CH₃ torsion in ethanethioic S-acid: the A–E splitting

The CH₃ group of ethanethioic S-acid (SMILES CC(=O)S), with the dihedral O–C–S–H near 0°, turns about its C–C bond. In cm⁻¹, on 2π-periodic functions,

H = −5.43 d²/dφ² + V, V = 41(1 − cos 3φ)/2 − 18(1 − cos 6φ)/2.

V was fitted to MP2/def2-TZVPP energies along a relaxed scan, and F = 5.43 comes from the reduced moment of inertia; the rounded numbers define H.

H mixes the waves exp(imφ) only within a class of m modulo 3. Let E_A and E_E be the lowest levels for m ≡ 0 and m ≡ 1, and bound δ = E_E − E_A. All claims are about this model, not about experiment.

Bounds, including derived ones and any figure marked "at least", are rounded outwards (lower ones down, upper ones up). Widths and ratios come from the printed numbers.

With c = cos 3φ, V = 2.5 − 20.5c + 18c² ≥ −3.4. The positive function exp(bc) has local energy Hψ/ψ = V + 48.87(bc − b²(1 − c²)). At b = 0.17 that is 1.087657 − 12.1921c + 19.41234c², least at c = 0.314, so by Barta's inequality both levels are at least −0.83.

In plane waves the diagonal is 5.43m² + 11.5, and m is coupled to m ± 3 by −10.25 and to m ± 6 by 4.5. For E_E keep the 3 waves m = −2, 1, 4, whose diagonal entries are 33.22, 16.93, 98.38. The lowest eigenvector of this block is about (0.408, 0.909, 0.086), and gives E_E ≤ 11.3553.

Since V ≥ −3.4 and E_E ≤ 11.4, on the omitted waves H − E_E is at least the diagonal matrix 5.43m² − 14.8, which is 120.95 at m = −5, 251.27 at m = 7, 332.72 at m = −8 and 528.2 at m = 10, and larger beyond. Eliminating them (a Schur complement) therefore takes at most Σₘ H_am H_mb/(5.43m² − 14.8) from the block, as a matrix in a and b. The corners lose 10.25²/120.95 + 4.5²/332.72 = 0.92951 at m = −2 and 10.25²/251.27 + 4.5²/528.2 = 0.45646 at m = 4; the off-diagonal entries beside them lose −0.381 and −0.184, and the diagonal loses 0.248 at m = 1. With 11.3035 subtracted from its diagonal, the lowered block has the positive pivots 20.99, 0.7380, 0.0043. So E_E ≥ 11.3035.

Keeping more waves of least |m| in each class gives:

waves | E_A | E_E | δ | width/final δ | time
1 | [5.0, 11.5] | [−65, 17] | [−77, 12] | 25 | 3 ms
3 | [7.7412, 7.8171] | [11.3035, 11.3553] | [3.48, 3.62] | 0.039 | 10 ms
5 | [7.7457, 7.7497] | [11.305, 11.317] | [3.555, 3.572] | 0.0048 | 20 ms
7 | [7.745919, 7.745924] | [11.306167, 11.306176] | [3.560243, 3.560257] | 3.9×10⁻⁶ | 30 ms

Barta's bound misses E_A by 8.6, or 2.4 times δ, and the Schur bound overtakes it with 1 wave. The two levels' brackets separate with 3 waves. For ethanethioic S-acid the splitting is 106.73 to 106.74 GHz, 0.656 of the free rotor's value 5.43 cm⁻¹.

Changing one thing at a time:

change | waves | E_A | δ | lower end/3.560243
CD₃ (F = 2.82) | 9 | [5.5682, 5.5683] | [1.009, 1.010] | 0.283
CT₃ (F = 1.96) | 9 | [4.2847, 4.2848] | [0.4158, 0.4159] | 0.117
cos 6φ term dropped | 7 | [16.486, 16.487] | [3.37129, 3.37130] | 0.947
coefficient 41 lowered to 35 | 7 | [5.6721, 5.6722] | [3.922, 3.923] | 1.10
coefficient 41 raised to 47 | 7 | [9.7024, 9.7025] | [3.213, 3.214] | 0.902

Second-order perturbation theory in the coupling 10.25 gives 5.43 − (10.25²/5.43)(1/3 + 1/15 − 2/9) = 1.99 without the term in cos 6φ, which is too low by at least 1.3.

Gaps and ratios use the printed bounds unless stated. Intermediate decimals and uncertified values are each rounded from full precision. The final splitting is the row with 7 waves.